Is there a gap in a chain of 3 species with biased exchange?

Each site of an infinite chain has the states |0⟩, |1⟩, |2⟩, and H = Σhᵢ, where hᵢ acts on 2 consecutive sites as P₁ + 3P₂ + 2P₃, with orthogonal projectors on
P₁: 2|01⟩ − 3|10⟩
P₂: 3|02⟩ − |20⟩
P₃: |12⟩ − 2|21⟩
Bound Δ, the infimum of the positive spectrum over all finite defects and domain walls between zero-energy states.

Lower bounds on the levels εₘ are rounded down.

The moves conserve the counts N(1) and N(2). Up to period 3, the repeating patterns on which no term acts are 0, 1 and 2.

Upper bounds. H maps a finite defect in such patterns only to other shapes and positions of it, and any positive level among these is at least Δ (z is the Bloch phase per step, tried at ±1). A search of hundreds of defects for low levels gave these examples:
- …000 2 000… only hops, in steps of 1. On it 10H = 30 − 9z − 9z⁻¹. At z = 1 this is 6/5.
- …111 2 111… only hops, in steps of 1. On it 5H = 10 − 4z − 4z⁻¹. At z = 1 this is 2/5.
- …000 1 000… only hops, in steps of 1. On it 13H = 13 − 6z − 6z⁻¹. At z = 1 this is 1/13.

On 3 sites, h₁+h₂ splits the strings on which it acts into connected classes:
001 010 100 (and 1 more with this spectrum): [[4,−6,0], [−6,13,−6], [0,−6,9]]/13, eigenvalues 0, 7/13, 19/13
002 020 200 (and 1 more with this spectrum): [[27,−9,0], [−9,30,−9], [0,−9,3]]/10, eigenvalues 0, 21/10, 39/10
012 021 102 120 201 210: [[92,−104,−60,0,0,0], [−104,559,0,0,−117,0], [−60,0,441,−117,0,0], [0,0,−117,91,0,−104], [0,−117,0,0,79,−60], [0,0,0,−104,−60,298]]/130, eigenvalues 0, 0.376, 0.580, 2.62, 3.75, …
112 121 211 (and 1 more with this spectrum): [[2,−4,0], [−4,10,−4], [0,−4,8]]/5, eigenvalues 0, 6/5, 14/5

Lower bounds. Let εₘ be the least nonzero level of m consecutive terms with open ends. Terms more than 1 apart commute, so their products are ≥ 0, and ‖h‖ ≤ 3. Squaring the block and adding its translates, as Knabe did, then gives Δ ≥ (mεₘ − 3)/(m − 1), which no length below makes positive. A semidefinite program also looks for a γ for which H² − γH splits into positive m-term pieces and positive distant products, so Δ ≥ γ.
m | largest matrix | εₘ ≥ | in the class of | unknowns in the program | γ | seconds
2 | 6 | 0.3762 | 012 | 3 | fails (≈ −0.76) | 0.02
3 | 12 | 0.1754 | 0012 | 33 | fails (≈ −0.18) | 0.03
4 | 30 | 0.0889 | 00122 | 279 | fails (≈ −0.091) | 0.1
5 | 90 | 0.0435 | 000122 | 2205 | fails (≈ −0.057) | 3
6 | 210 | 0.0237 | 0111122 | – | not run | 0.1

So Δ ≤ 1/13, and none of these lower bounds is positive.